How strongly is ²⁰²Hg₂ bound?

Let ρ = r/(4 Å) > 0 be the scaled separation in ²⁰²Hg₂, and u = 1/ρ. At rotational quantum number J, in cm⁻¹,

H = −B d²/dρ² + BJ(J + 1)u² + V, B = 0.01043, V = −642u⁶ + 248u⁸ + 131u¹⁰.

B belongs to the reduced mass 101 daltons. V was fitted to counterpoise-corrected CCSD(T) energies in a diffuse triple-zeta basis from 3.2 to 9.7 Å (rms error 5% of the depth), so its coefficients are not the true long-range constants. The rounded numbers define H, whose continuum starts at 0.

Bound the lowest energy E at J = 0, and find the highest J at which H has a negative eigenvalue, ignoring exchange symmetry. All claims are about this model, not about experiment.

Bounds, including the tabulated min U and any figure marked "at least" or "at most", are rounded outwards (lower ones down, upper ones up). The percentages below come from the printed numbers.

V is lowest at u = 1.0570 (r = 3.784 Å), so E ≥ −280.876. The harmonic quantum there is 18.89. For any W(u), H = B(−d/dρ + W)(d/dρ + W) + U at J = 0, with U = V − 0.01043(W² + u² dW/du), so E ≥ min U. The wall 131u¹⁰ keeps U bounded below only if W has degree at most 5, with a top coefficient of at most 113 in size. With a constant and one power, the bounds and their slack (the distance to the best upper bound below, −271.523088) are:

W | min U | slack/zero-point energy (9.35)
163 − 155u | −279.1 | 81%
163 − 147u² | −277.3 | 62%
162 − 140u³ | −275.6 | 44%
162 − 132u⁴ | −273.8 | 24%
146 − 112u⁵ | −272.9 | 15%

The best of these has U ≈ −222.326 + 341.103u⁵ − 636.159u⁶ + 248.000u⁸ + 0.166u¹⁰, with minima −222.33 at u = 0 and −272.82 at u = 1.05. Each row below adds the power for which the search found the highest bound (the time is for its last solution alone):

added | W | min U | slack | time
u⁴ | 161.5 − 14u⁴ − 111.6u⁵ | −272.10 | 6.2% | 400 ms
u³ | 155.82591 + 84.79687u³ − 110.07687u⁴ − 92.27799u⁵ | −271.523187 | 0.0011% | 300 ms

From above, ρ^807 exp(−848.7ρ) has ⟨uⁿ⟩ = 1697.4ⁿ(1614 − n)!/1614!. Its kinetic energy is 4.6576 and ⟨V⟩ = −876.7178 + 377.6095 + 222.9515, so E ≤ −271.499. With the same exponential, Ritz's method gives −271.52298 with ρ^806 to ρ^809 and −271.523088 with ρ^804 to ρ^813. The dissociation energy of ²⁰²Hg₂ thus lies in [271.523088, 271.523187] cm⁻¹, at least 96.6% of the well's depth. The harmonic level, min V plus half the quantum or −271.431, is too high by at least 0.092.

Rotation unbinds the pair once 0.01043J(J + 1) + U/u² ≥ 0 everywhere. With W = 0, V/u² ≥ −263.072, which rules out J ≥ 159. With W = 156.8u − 157u⁴,

U/u² ≈ −258.0699 + 520.0732u³ − 642.0000u⁴ − 9.0891u⁶ + 131.0000u⁸ ≥ −258.1262,

and 0.01043·157·158 = 258.72658 rules out J ≥ 157. At J = 156, 60 powers of ρ give an energy of at most −1.43. So the last bound rotational level of ²⁰²Hg₂ has J = 156.

Gaps and ratios use the printed bounds unless stated. Intermediate decimals and uncertified values are each rounded from full precision, but the harmonic level uses the printed min V and quantum. The final lower bound is that of the W with 4 adjustable terms.